A one-dimensional cluster ABC with contact forces

The real line holds one particle A of mass 1, one particle B of mass 1 and one particle C of mass 3. H = Σpᵢ²/2mᵢ + Σgᵢⱼδ(xᵢ − xⱼ) over three pairs (ħ = 1), where g(AB) = 1, g(AC) = −1 and g(BC) = −3. Is ABC stable, and where is the bottom E of its spectrum?

Decimal bounds, including those on the margin of stability, are rounded outwards (lower ones down, upper ones up). Percentages come from the printed bounds.

A pair of reduced mass μ has the cusp exp(−κ|x|), with κ = −μg: κ(AB) = −1 × 1/2 = −1/2, κ(AC) = 1 × 3/4 = 3/4 and κ(BC) = 3 × 3/4 = 9/4. So AC is bound at −½ × 3/4 × 1 = −3/8 and BC is bound at −½ × 9/4 × 3 = −27/8.

Hall–Post: the internal kinetic energy is the sum of the pairs' relative ones with weights (mᵢ + mⱼ)/5, and each weight divides that pair's energy. Dropping the AB repulsion leaves E ≥ −(3/8)/(4/5) − (27/8)/(4/5) = −75/16 = −4.6875.

Barta: E is at least the least Hψ/ψ of any positive ψ. The product ψ of the three cusps cancels every δ, and decays in each gap at the rate a = Σκ of the pairs spanning it. With vᵢ = −∂ᵢ ln ψ/mᵢ, the three orderings up to reflection have
ordering | a | v | Hψ/ψ = −Σ½mv² | probability
ABC | 1/4, 3 | −1/4, −11/4, 1 | −1/32 − 121/32 − 3/2 = −85/16 | 7/20
ACB | 1/4, 7/4 | −1/4, −1/2, 7/4 | −1/32 − 3/8 − 49/32 = −31/16 | 3/5
BAC | 7/4, 3 | −7/4, −5/4, 1 | −49/32 − 25/32 − 3/2 = −61/16 | 1/20
The least value, in ABC, proves E ≥ −85/16 = −5.3125. The probabilities go as 1/Πa, and averaging gives E ≤ −257/80 = −3.2125.

The v need not be a gradient. Squaring ∂ᵢ + mᵢvᵢ proves E ≥ −max Σ½mv² whenever the separation speeds of two neighbours, before and after their exchange, add up to at least −2g: −2 for AB, 2 for AC and 6 for BC. The optimum rounds to this, with v reversed and negated in mirror images.
ordering | v | Σ½mv²
ABC | −0.17, −2.22, 0.79 | 3.4148
ACB | −0.31, −0.67, 2.32 | 3.4126
BAC | −1.46, −1.41, 0.95 | 3.4136
In ACB, for instance, AC has −0.36 + 2.36 = 2 with CAB and CB has 2.99 + 3.01 = 6 with ABC. Hence E ≥ −3.4148.

For an upper bound, let the rate in a gap depend freely on the two groups that it separates: a = 0.01 for A–BC, 2.2 for B–AC and 2.3 for C–AB.
ordering | probability | v | Σ½mv² | contacts Σga
ABC | 0.4878 | −0.01, −2.29, 23/30 | 3.504 | 0.01 − 6.9 = −6.89
ACB | 0.5100 | −0.01, −0.73, 2.2 | 3.219 | −0.01 − 6.6 = −6.61
BAC | 0.0022 | −2.2, −0.1, 23/30 | 3.307 | 2.2 − 2.3 = −0.1
The unrounded entries give E ≤ −3.3738, and sums of 3, 8 and 24 such functions give −3.3756, −3.3818 and −3.3891 (0.64 s).

Against E ≤ −3.3891, relative gaps are 38% for Hall–Post, 57% for Barta and 0.73% for the unrounded v, whose bound is −3.4137 (8 ms). Dropping the AB repulsion lowers that to −3.773. Uncertified, the optimum's multipliers (and the trial state) give probability 0.480 (0.498) to ACB, 0.468 (0.468) to ABC and 0.052 (0.034) to BAC, while ⟨δ⟩ is 0.15 (0.13) for AB, 0.30 (0.19) for AC and 2.23 (2.24) for BC.

Thresholds are −27/8 for A + BC, −3/8 for B + AC and 0 for C + AB. So ABC is stable, by at least 0.0141 and at most 0.0387, against A + BC.